Ising model on the ABC-stacked triangular lattice, with J₁, J₂, J₄, W and h

The infinite ABC-stacked triangular lattice consists of the integer points (x, y, z) with x − y ≡ z mod 3, with metric R² = x² + xy + y² + 4z². Each site has a spin σ = ±1, and H = Σ J σᵢσⱼ + Σ W σᵢσⱼσₖ − Σ h σᵢ, counting each pair once, with couplings labelled by symmetry class. W acts on every image of the equilateral triangle (2,−1,0), (0,0,0), (1,1,0) (2 per site).

class | R² | example | pairs per site
1 | 3 | (0,0,0) to (1,1,0) | 3
2 | 5 | (0,0,0) to (1,0,1) | 3
4 | 9 | (0,0,0) to (3,0,0) | 3

Bound the ground-state energy per site, E₀, for (J₁, J₂, J₄, W, h) = (3, 1, 1, −1, 19), (4, −2, 1, 1, 10) and (12, 1, −7, −6, 39).

With spatial averages M = ⟨σ⟩, C = ⟨σᵢσⱼ⟩ and T = ⟨σᵢσⱼσₖ⟩, the energy per site is E = 3J₁C₁ + 3J₂C₂ + 3J₄C₄ + 2WT − hM. An inequality that holds in every state of a small cluster can be averaged over all the cluster's symmetry images. That makes it a linear constraint on these moments in any configuration, periodic or not. Below, a, b, c, … are the values on a cluster's sites, in order, and brackets give the classes of their pairs. Each step adds a constraint that the last optimum violates, and minimizes E again. The steps were picked from a wider search, with the final certificate known.

For (3, 1, 1, −1, 19), E = −19M + 9C₁ + 3C₂ + 3C₄ − 2T. Term by term, E ≥ −36 at the moments (M, C₁, C₂, C₄, T) = (1, −1, −1, −1, 1).
On the pair a (0,0,0), b (1,1,0) [in class 1], L₁ = ⟨(1−a)(1−b)⟩ = 1 − 2M + C₁ ≥ 0. It was −2 at the last optimum; now linear programming gives E ≥ −18 at (1, 1, −1, −1, 1).
On (0,0,0), (3,0,0) [in class 4], L₂ = ⟨(1−a)(1−b)⟩ = 1 − 2M + C₄ ≥ 0. It was −2; now E ≥ −17 at (0, −1, −1, −1, 1).
On the triangle a (0,0,0), b (1,1,0), c (1,0,1) [ab in class 1; ac, bc in 2], ⟨(a+b+c)²⟩ = 3 + 2C₁ + 4C₂ ≥ 1, as the sum is odd, so L₃ = 1 + C₁ + 2C₂ ≥ 0. It was −2; now E ≥ −14 at (0, −1, 0, −1, 1).
On (0,0,0), (3,0,0), (0,3,0) [all pairs in class 4], (a+b+c)² ≥ 1 gives L₄ = 1 + 3C₄ ≥ 0. It was −2; now E ≥ −40/3 at (1/3, −1/3, −1/3, −1/3, 1).
On (2,−1,0), (0,0,0), (1,1,0) [all pairs in class 1; abc in T], L₅ = ⟨(1−a)(1−b)(1−c)⟩ = 1 − 3M + 3C₁ − T ≥ 0. It was −2; now E ≥ −12 at (1, 1, −1, 1, 1).
On (0,0,0), (1,0,1) [in class 2], L₆ = ⟨(1−a)(1−b)⟩ = 1 − 2M + C₂ ≥ 0. It was −2; now E ≥ −28/3 at (1/3, −1/3, −1/3, −1/3, −1).
On the centred triangle a (0,0,0), b (3,0,0), c (1,1,0), d (0,3,0) [ac, bc, cd in 1; ab, ad, bd in 4], ⟨(a+b+c+d−1)²⟩ = 5 − 8M + 6C₁ + 6C₄ ≥ 1, so L₇ = 2 − 4M + 3C₁ + 3C₄ ≥ 0. It was −4/3; now E ≥ −17/2 at (1/2, 0, 0, 0, −1/2).
The certificate is E + 17/2 = (9/8)L₁ + (9/8)L₂ + 2L₅ + 3L₆ + (5/8)L₇, in which no term is negative. From above, a search of periodic cells suggests σ = −1 only at (0,0,0), with periods (2,0,−1), (2,−2,1), (0,2,1) (4-site cell). Per cell 6 of 12, 6 of 12 and 6 of 12 pairs are antiparallel, which matches the optimum, so E₀ = −17/2.
Relative to the ordering energy (a uniformly random configuration’s energy minus this one’s), 17/2, the gap went 324%, 112%, 100%, 65%, 57%, 41%, 9.8%, 0, and dropping one constraint reopens it to 3.5% (L₁), 18% (L₂), 41% (L₅), 41% (L₆) or 9.8% (L₇). For general couplings the multipliers are (6J₁ − 18J₂ − 18J₄ + 30W + 3h)/8 on L₁, (6J₄ + 3h − 18J₁ − 18J₂ − 18W)/8 on L₂, −2W on L₅, 3J₂ on L₆ and (6J₁ + 6J₂ + 6J₄ + 6W − h)/8 on L₇. Varying J₄ alone, the proof holds for 1/6 ≤ J₄ ≤ 3/2. Below 1/6 the structure is beaten by σ = +1 everywhere, with moments (1, 1, 1, 1, 1). Above 3/2 it is beaten by σ = −1 only where 4x + 2y − z ≡ 0 mod 9 (3-site cell), with moments (1/3, 1/9, −1/3, −1/3, 1/3).

For (4, −2, 1, 1, 10), E = −10M + 12C₁ − 6C₂ + 3C₄ + 2T. With L₁ to L₇, E ≥ −17 at (−1/3, −1, 1, −1/9, −1).
On the sites of L₃, (a+b−c)² ≥ 1 gives L₈ = 1 + C₁ − 2C₂ ≥ 0. It was −2; now E ≥ −11 at (1/3, −1/3, 1/3, 1/9, −1).
On the rhombus a (2,−1,0), b (0,0,0), c (3,0,0), d (1,1,0) [ab, ac, ad, bd, cd in 1; bc in 4], ⟨(a+b+c+d−1)²⟩ = 5 − 8M + 10C₁ + 2C₄ ≥ 1, so L₉ = 2 − 4M + 5C₁ + C₄ ≥ 0. It was −8/9; now E ≥ −10 at (1/2, 0, 1/2, 0, −1).
On the tetrahedron a (2,−1,0), b (0,0,0), c (1,1,0), d (1,0,1) [ab, ac, bc in 1; ad, bd, cd in 2], ⟨(a+b+c−d−1)²⟩ = 5 − 4M + 6C₁ − 6C₂ ≥ 1, so L₁₀ = 2 − 2M + 3C₁ − 3C₂ ≥ 0. It was −1/2; now E ≥ −9 at (1/2, 0, 1/3, 0, −1).
On the rhombus a (2,−1,0), b (0,0,0), c (3,0,0), d (1,1,0), add these lines, whose means follow the arrows:
  bc → C₄
  abd + acd → 2T
Over 2⁴ states the least sum is −1, so L₁₁ = 1 + C₄ + 2T ≥ 0. It was −1; now E ≥ −8 at (1/2, 0, 1/3, 0, −1/2).
The certificate is E + 8 = (1/2)L₁ + (3/8)L₇ + (7/8)L₉ + 2L₁₀ + L₁₁. Take σ = −1 only at (0,0,0), with periods (1,0,1), (3,−2,−1), (1,2,−1) (4-site cell). Per cell 6 of 12, 4 of 12 and 6 of 12 pairs are antiparallel, which matches the optimum, so E₀ = −8.
Relative to the ordering energy, 8, the gap went 113%, 38%, 25%, 13%, 0, and dropping one constraint reopens it to 0.83% (L₇), 4.2% (L₉), 13% (L₁₀) or 13% (L₁₁). Dropping just L₁ costs nothing. As C₂ = 1/3 − (1/12)L₇ + (1/4)L₉ − (1/3)L₁₀, any configuration within ε of E₀ has 1/3 − (2/9)ε ≤ C₂ ≤ 1/3 + (2/7)ε.

For (12, 1, −7, −6, 39), E = −39M + 36C₁ + 3C₂ − 21C₄ − 12T. With L₁ to L₁₁, E ≥ −177/5 at (1/5, 1/5, −3/5, 1, 1).
On a (0,0,0), b (1,1,0), c (−1,2,0), d (1,0,1), e (0,2,1), add:
  −(a + b + c) − 2(d + e) → −7M
  2de + ab + bc − ac → 3C₁
  2(ad + bd + be + ce) → 8C₂
  −abc → −T
Over 2⁵ states the least sum is −5, so L₁₂ = 5 − 7M + 3C₁ + 8C₂ − T ≥ 0. It was −8/5; now E ≥ −35 at (1/3, −1/3, −1/3, 1, −1).
The certificate is E + 35 = (47/4)L₅ + L₆ + (1/4)L₁₂ + 21(1 − C₄). Take σ = −1 only where 2x + z ≡ 0, 2 mod 6 (6-site cell). Per cell 6 of 18, 12 of 18 and 0 of 18 pairs are antiparallel, and the moments are (1/3, 1/3, −1/3, 1, 1), so E₀ = −35.
Relative to the ordering energy, 35, the gap went 1.1%, 0, and dropping one constraint reopens it to 66% (L₅), 2.9% (L₆) or 1.1% (L₁₂). The simpler choice of σ = −1 only where y ≡ 0 mod 3 (3-site cell) has moments (1/3, −1/3, 1/9, 1, −1), so the certificate's nonzero terms are L₆ = 4/9 and L₁₂ = 32/9, and it lies 4/9 + (1/4)·(32/9) = 4/3 above the lower bound.

The searches whose results were kept took 1 s.